Quantum Max Cut on a graph with 7 vertices and 10 edges

On 7 qubits, hᵢⱼ = (1 − SWAPᵢⱼ)/2 projects on a singlet. Bound the top eigenvalue λ of Σ hᵢⱼ over the 10 edges 1–2, 2–3, 3–4, 3–5, 3–6, 3–7, 4–5, 5–6, 5–7, 6–7.

Bounds are rounded outwards (lower ones down, upper ones up). Percentages come from the printed bounds, and the share of λ that the matching achieves is rounded down.

Any state's score bounds λ from below. A maximum cut, {1,3,5} | {2,4,6,7}, misses 3–5, 6–7, and scores 8/2 as a product state. Singlets on the matching 2–3, 4–5, 6–7 leave 1/4 on the other edges, and score 3 + 7/4 = 4.75.

From above, a star of d edges has Σh ≤ (d+1)/2, so the positive parts of 2⟨h⟩ − 1 form a fractional matching. Its dual, yᵢ + yⱼ ≥ 1 with y = 1 on {2} and 1/2 on {3…7} (0 elsewhere), gives λ ≤ (10 + 3.5)/2 = 6.75.

Squares of Hermitian operators are nonnegative, and expand by h² = h and {hᵢⱼ, hᵢₖ} = (hᵢⱼ + hᵢₖ − hⱼₖ)/2.
  (4 − 3h₁₂ − 2h₂₃)² = 16 − 12h₁₂ − 9h₂₃ − 3h₁₃, weight 23
  (4 − h₂₃ − 2(h₃₄ + h₃₆ + h₃₇))² = 16 − 4h₂₃ − 7(h₃₄ + h₃₆ + h₃₇) − (h₂₄ + h₂₆ + h₂₇) − 2(h₄₆ + h₄₇ + h₆₇), weight 18
  (2 − (h₃₅ + h₄₅ + h₅₆ + h₅₇))² = 4 − 1.5(h₃₅ + h₄₅ + h₅₆ + h₅₇) − 0.5(h₃₄ + h₃₆ + h₃₇ + h₄₆ + h₄₇ + h₆₇), weight 126
  (3 − 2(h₃₄ + h₃₅ + h₄₅))² = 9 − 6(h₃₄ + h₃₅ + h₄₅), weight 15
  (3 − 2(h₃₆ + h₃₇ + h₆₇))² = 9 − 6(h₃₆ + h₃₇ + h₆₇), weight 15
  (3 − 2(h₅₆ + h₅₇ + h₆₇))² = 9 − 6(h₅₆ + h₅₇ + h₆₇), weight 15
The weighted sum is ≥ 0, with constant 23×16 + 18×16 + 126×4 + 15×9 + 15×9 + 15×9 = 1565. Dropping non-edges, each coefficient of −h should reach 279:
  1–2: 23×12 = 276, short by 3
  2–3: 23×9 + 18×4 = 279
  3–4: 18×7 + 126×0.5 + 15×6 = 279
  3–5: 126×1.5 + 15×6 = 279
  3–6, 3–7: 18×7 + 126×0.5 + 15×6 = 279
  4–5: 126×1.5 + 15×6 = 279
  5–6, 5–7: 126×1.5 + 15×6 = 279
  6–7: 18×2 + 126×0.5 + 2×15×6 = 279
Since h ≤ 1, λ ≤ (1565 + 3)/279 < 5.6201.

Diagonalization certifies 5.35463 ≤ λ ≤ 5.35464. Measured from the lower end, the stars are 26% off and these squares 5.0%. At level k of a hierarchy, a semidefinite program finds the best sum of squares of degree-k polynomials in Paulis or swaps:
  Pauli level 1 (16 moments): λ ≤ 7.0001, 31% off
  swap level 1 (81 moments): λ ≤ 5.3857, 0.58% off
  Pauli level 2 (81 moments): λ ≤ 5.3650, 0.19% off
  swap level 2 (141 moments, 0.5 s): λ ≤ 5.35464, <0.001% off

Uncertified ⟨h⟩ at swap level 1 (in brackets, the top eigenstate), for one edge of each symmetry class: 0.93 (0.94) on 1–2, 0.50 (0.47) on 2–3, 0.66 (0.64) on 3–4, 0.03 (0.01) on 3–5, 0.59 (0.64) on 3–6, 0.73 (0.67) on 4–5, 0.60 (0.67) on 5–6, 0.17 (0.00) on 6–7. The relaxation puts 7.613 on the 21 pairs within {1…7}, where a total spin ≥ 1/2 allows (7 − 1)(7 + 3)/8 = 7.5. That constraint alone gives 5.3647, closing 68% of the gap.

Total spin 7/2 scores 0. For each lower total spin S, the top eigenvalue, and its bound from swap level 1 with ⟨hS²⟩ = S(S+1)⟨h⟩ imposed:
  S = 5/2, irrep [6,1], dimension 7 − 1 = 6: x/2 ≈ 3.026, where x³ − 9x² + 19x − 7 = 0; bound 3.026
  S = 3/2, irrep [5,2], dimension 21 − 7 = 14: x/2 ≈ 4.585, where x³ − 22x² + 158x − 370 = 0; bound 4.616
  S = 1/2, irrep [4,3], dimension 35 − 21 = 14: x/2 ≈ 5.355, where x³ − 25x² + 203x − 535 = 0; bound 5.359
Only S = 1/2 has a bound reaching λ.

By the printed squares alone, the matching achieves 4.75/5.6201 ≥ 84.5% of λ.